Particular solutions in a convex hexagon

The vertices are A(0, 0), B(2, 0), C(3, 1), D(3, 3), E(1, 3) and F(0, 1), anticlockwise. Enclose the lowest eigenvalues of the continuum −∇² with hard walls.

Bounds are rounded outwards (lower ones down, upper ones up), and the relative error ε is rounded up.

In polar coordinates about a corner, with θ = 0 on the next side and continuous across the polygon, write [ν] = J_ν(1.62r) sin νθ. If ν is a multiple of 180°/angle, this vanishes on both adjacent sides. The sum u of the terms below solves −∇²u = 1.62²u exactly, and is fitted to be small on the walls. Every fit starts from an accurate finite-element estimate of the level.

corner | angle | terms | r, θ at (1.6, 1.4) | value there
A | 90° | −9.45[2] − 0.77[4] | 2.126, 41.2° | −4.3966
B | 135° | 2.54[4/3] − 0.82[8/3] − 4.47[4] | 1.456, 60.9° | 1.5341
C | 135° | 0.07[4/3] − 3.87[8/3] | 1.456, 74.1° | 0.3400
D | 90° | 4.52[2] | 2.126, 48.8° | 2.0839
E | 116.57° | 0.05[1.544] + 2.98[3.088] | 1.709, 47.1° | 0.4434
F | 153.43° | −0.8[1.173] − 3.81[2.346] − 1.63[3.519] | 1.649, 104.0° | 0.9965

side | u at its midpoint, corner by corner | proved bound on its size along the side
AB | 1.3090 − 0.8708 + 1.1690 − 1.5976 = 0.0096 | 0.020
BC | −1.364 + 0.574 + 0.047 + 0.757 = 0.014 | 0.039
CD | 1.616 − 0.968 − 1.131 + 0.493 = 0.010 | 0.031
DE | 2.026 − 0.663 − 1.615 + 0.254 = 0.002 | 0.035
EF | −1.997 + 1.127 + 0.050 + 0.817 = −0.003 | 0.039
FA | −0.172 + 1.180 − 1.302 + 0.326 = 0.032 | 0.039

On the disc of radius 1.25 about (1.6, 1.4), the angular mean of u is 1.001 J₀(1.62r), whose square integrates to 1.001²π×1.25²(J₀² + J₁²), with J₀ = 0.209 and J₁ = 0.575 at the rim. So ‖u‖ ≥ 1.35. Then ε = (wall maximum)√area/‖u‖ ≤ 0.039√7.5/1.35 ≤ 0.080, and Moler–Payne puts a level between 1.62²/(1 ± ε), in [2.43, 2.86]. It is λ₁, since finite elements prove λ₂ ≥ 5.66. Longer sums, with the wavenumber refitted, give:

terms | relative error ε | lower | upper | time
16 | 0.027 | 2.57 | 2.72 | 0.1 s
24 | 0.00059 | 2.6480 | 2.6513 | 0.2 s
32 | 3.9×10⁻⁵ | 2.64954 | 2.64976 | 0.2 s
40 | 2.0×10⁻⁶ | 2.649643 | 2.649655 | 0.2 s
48 | 4.5×10⁻⁷ | 2.6496477 | 2.6496502 | 0.4 s

With one corner left out and all 32 terms placed at the others, ε is 0.019 without B (ν = 4/3), 0.019 without C (ν = 4/3), 0.016 without F (ν = 1.173), 0.0096 without E (ν = 1.544), 5.5×10⁻⁵ without D (ν = 2) and 3.9×10⁻⁵ without A (ν = 2).

Higher levels are enclosed in the same way, and numbered by finite-element bounds on their neighbours.

level | the one before ≤ | the next ≥ | ε, 48 terms | enclosure
2 | 2.65 | 7.53 | 1.2×10⁻⁶ | 5.704703 to 5.704717
3 | 5.71 | 9.84 | 1.3×10⁻⁶ | 7.593297 to 7.593318
4 | 7.60 | 11.8 | 1.7×10⁻⁶ | 9.950768 to 9.950803